Kambe's coupling scheme for a Heisenberg magnet on a graph of seven sites and eleven bonds

Site i has spin sᵢ and spin vector Sᵢ (ħ = 1). Find the lowest eigenvalue E₀, and the fields h at which the magnetization jumps when −hΣᵢ Sᵢᶻ is added, for
  (a) H = −2S₁·S₃ + 3S₁·S₇ − 2S₂·S₃ + 3S₂·S₇ + 3S₃·S₇ + S₄·S₅ + 6S₄·S₆ + 3S₄·S₇ + 6S₅·S₆ + 3S₅·S₇ + 3S₆·S₇, with all spins 1
  (b) H = S₁·S₃ + 2S₁·S₇ + S₂·S₃ + 2S₂·S₇ + 2S₃·S₇ + 2S₄·S₅ − 2S₄·S₆ + 2S₄·S₇ − 2S₅·S₆ + 2S₅·S₇ + 2S₆·S₇, with all spins 1
  (c) H = 5S₁·S₃ + 2S₁·S₇ + 5S₂·S₃ + 2S₂·S₇ + 2S₃·S₇ − 2S₄·S₅ − S₄·S₆ + 2S₄·S₇ − S₅·S₆ + 2S₅·S₇ + 2S₆·S₇, with all spins 1

(a) Let A = S₁ + S₂, B = A + S₃, C = S₄ + S₅, D = C + S₆, F = B + D, S = F + S₇. Then
  H = −2A·S₃ + S₄·S₅ + 6C·S₆ + 3F·S₇ = A² − B² − (5/2)C² + 3D² − (3/2)F² + (3/2)S² − 9.
These squares commute, a group of spin p has the square p(p + 1), and only the triangle rule ties their spins. For each spin of each group, keep the least sum of the terms within it, with the spins of its two parts that reach it:
  For A, spin 0 gives 0; 1 gives 2; 2 gives 6
  For B, spin 0 from (1, 1) gives 2; 1 from (0, 1) gives −2; 2 from (1, 1) gives 2 − 6 = −4; 3 from (2, 1) gives 6 − 12 = −6
  For C, spin 0 gives 0; 1 gives −5; 2 gives −15
  For D, spin 0 from (1, 1) gives −5; 1 from (2, 1) gives −15 + 6 = −9; 2 from (2, 1) gives −15 + 18 = 3; 3 from (2, 1) gives −15 + 36 = 21
  For F, spin 0 from (1, 1) gives −2 − 9 = −11; 1 from (2, 1) gives −4 − 9 − 3 = −16; 2 from (3, 1) gives −6 − 9 − 9 = −24; 3 from (3, 1) gives −6 − 9 − 18 = −33; 4 from (3, 1) gives −6 − 9 − 30 = −45; 5 from (3, 2) gives −6 + 3 − 45 = −48; 6 from (3, 3) gives −6 + 21 − 63 = −48
  For S, spin 0 from (1, 1) gives −16; 1 from (2, 1) gives −24 + 3 = −21; 2 from (3, 1) gives −33 + 9 = −24; 3 from (4, 1) gives −45 + 18 = −27; 4 from (5, 1) gives −48 + 30 = −18; 5 from (5, 1) gives −48 + 45 = −3; 6 from (5, 1) gives −48 + 63 = 15; 7 from (6, 1) gives −48 + 84 = 36

So E₀ = −27 − 9 = −36, at total spin 3. Minimizing each square separately would give −99, 175% too low. The slopes of the lower convex hull of the last line are the fields: the magnetization jumps to 4 at h = 9, to 5 at h = 15, to 6 at h = 18 and to 7 at h = 21.

(b) With the same groups,
  H = A·S₃ + 2S₄·S₅ − 2C·S₆ + 2F·S₇ = −(1/2)A² + (1/2)B² + 2C² − D² − F² + S² − 5.
The least partial sums are
  For A, spin 0 gives 0; 1 gives −1; 2 gives −3
  For B, spin 0 from (1, 1) gives −1; 1 from (2, 1) gives −3 + 1 = −2; 2 from (2, 1) gives −3 + 3 = 0; 3 from (2, 1) gives −3 + 6 = 3
  For C, spin 0 gives 0; 1 gives 4; 2 gives 12
  For D, spin 0 from (1, 1) gives 4; 1 from (0, 1) gives −2; 2 from (1, 1) gives 4 − 6 = −2; 3 from (2, 1) gives 12 − 12 = 0
  For F, spin 0 from (1, 1) gives −2 − 2 = −4; 1 from (1, 1) gives −2 − 2 − 2 = −6; 2 from (1, 1) gives −2 − 2 − 6 = −10; 3 from (1, 2) gives −2 − 2 − 12 = −16; 4 from (1, 3) gives −2 − 20 = −22; 5 from (2, 3) gives −30; 6 from (3, 3) gives 3 − 42 = −39
  For S, spin 0 from (1, 1) gives −6; 1 from (2, 1) gives −10 + 2 = −8; 2 from (3, 1) gives −16 + 6 = −10; 3 from (4, 1) gives −22 + 12 = −10; 4 from (5, 1) gives −30 + 20 = −10; 5 from (6, 1) gives −39 + 30 = −9; 6 from (6, 1) gives −39 + 42 = 3; 7 from (6, 1) gives −39 + 56 = 17

So E₀ = −10 − 5 = −15, at total spin 2, 3 or 4. Minimizing each square separately would give −62, 313% too low. The magnetization jumps to 5 at h = 1, to 6 at h = 12 and to 7 at h = 14.

(c) With the same groups,
  H = 5A·S₃ − 2S₄·S₅ − C·S₆ + 2F·S₇ = −(5/2)A² + (5/2)B² − (1/2)C² − (1/2)D² − F² + S² − 2.
The least partial sums are
  For A, spin 0 gives 0; 1 gives −5; 2 gives −15
  For B, spin 0 from (1, 1) gives −5; 1 from (2, 1) gives −15 + 5 = −10; 2 from (2, 1) gives −15 + 15 = 0; 3 from (2, 1) gives −15 + 30 = 15
  For C, spin 0 gives 0; 1 gives −1; 2 gives −3
  For D, spin 0 from (1, 1) gives −1; 1 from (2, 1) gives −3 − 1 = −4; 2 from (2, 1) gives −3 − 3 = −6; 3 from (2, 1) gives −3 − 6 = −9
  For F, spin 0 from (1, 1) gives −10 − 4 = −14; 1 from (1, 2) gives −10 − 6 − 2 = −18; 2 from (1, 3) gives −10 − 9 − 6 = −25; 3 from (1, 3) gives −10 − 9 − 12 = −31; 4 from (1, 3) gives −10 − 9 − 20 = −39; 5 from (2, 3) gives −9 − 30 = −39; 6 from (3, 3) gives 15 − 9 − 42 = −36
  For S, spin 0 from (1, 1) gives −18; 1 from (2, 1) gives −25 + 2 = −23; 2 from (3, 1) gives −31 + 6 = −25; 3 from (4, 1) gives −39 + 12 = −27; 4 from (4, 1) gives −39 + 20 = −19; 5 from (4, 1) gives −39 + 30 = −9; 6 from (5, 1) gives −39 + 42 = 3; 7 from (6, 1) gives −36 + 56 = 20

So E₀ = −27 − 2 = −29, at total spin 3. Minimizing each square separately would give −68, 134% too low. The magnetization jumps to 4 at h = 8, to 5 at h = 10, to 6 at h = 12 and to 7 at h = 17.